A Delsarte–Yudin test of a Reed–Solomon code of length 9 and dimension 2 over GF(9) as a ground state of 1/(r² + 1)² on S⁷¹

N = 81 classical particles lie on the unit sphere in ℝ⁷², and r is the chord between two. The energy E sums 1/(r² + 1)² over all 3240 pairs, and E₀ is its minimum. The candidate is the values of all polynomials of degree below 2 over GF(9) at 9 fixed points, with each symbol replaced by a vertex of a regular simplex in ℝ⁸ centred at 0 and the whole vector normalized.

Bounds are rounded outwards (lower ones down, upper ones up). Unlike other decimals, differences from a bound (also as percentages) use its printed value.

Words that differ in w places have the inner product 1 − (1/8)w. Any 2 symbols determine a word, so inclusion–exclusion counts its partners as 72 at w = 8, 8 at w = 9.

With t = x·y = 1 − r²/2, a pair has f(t) = 1/(3 − 2t)². The zonal polynomials of S⁷¹ are P₁ = t, P₂ = (72t² − 1)/71, P₃ = (74t³ − 3t)/71, … Decimals are calculated from unrounded values, and then rounded.
t | partners n | f | P₂ | P₃
−1/8 | 8 | 16/169 | 1/568 | 59/18176
0 | 72 | 1/9 | −1/71 | 0
So E/N = ½ Σ n f = 740/169. The candidate's structure factors S_k = 1 + Σ n P_k are S₁ = 0, S₂ = 0, S₃ = 2331/2272, so it's a 2-design. Any configuration's S_k are sums of squares, and for h = Σ c_k P_k,
2E/N = 81c₀ − h(1) + Σ n (f − h) + Σ_(k≥1) c_k S_k.
A bound needs h ≤ f and c₁, c₂, … ≥ 0.

Interpolating f at its own −1/8, −1/8, 0, 0 gives Newton coefficients 16/169, 256/2197, 2368/19773, 6400/59319, and h = 60407/533871 + 0.1525221 P₁ + (77248/533871) P₂ + 0.1035173 P₃. It proves E₀/N ≥ 4.32559, and misses the candidate by (c₃S₃)/2 ≈ 0.0531.

In an ideal 2-design, the 80 partners would have Σt = −1, Σt² = 1/8. Radau quadrature puts them at −1 and the root of 632t + 7, that is at −1, −0.0111, with weights 0.12, 79.88. Let h touch f nearby. The divided differences of f at −1, −1/90, −1/90 are
order 0: 1/25, 2025/18496, 2025/18496
order 1: 3249/46240, 91125/628864
order 2: 23733/314432
Newton's products expand as
t + 1 = 1 + P₁
(t + 1)(t + 1/90) = 1/40 + (91/90) P₁ + (71/72) P₂
So h = 0.1121508 + 0.1465815 P₁ + 0.07443064 P₂. The slack f − h = (81/628864)(t + 1)(t + 1/90)²(1219 − 586t)/(3/2 − t)² is nonnegative on [−1, 1). Hence E₀/N ≥ (81c₀ − h(1))/2 ≈ (81 × 0.1121508 − 0.3331629)/2, and
4.37552 ≤ E₀/N ≤ 4.37870.

These bounds differ by 0.00318, which is 2.1% of the 0.151 saved over random positions. Of the slack, 90.2% comes from t = −1/8 and 9.8% from t = 0.

Lower degrees give 4.3712 (degree 1, contacts at −0.013).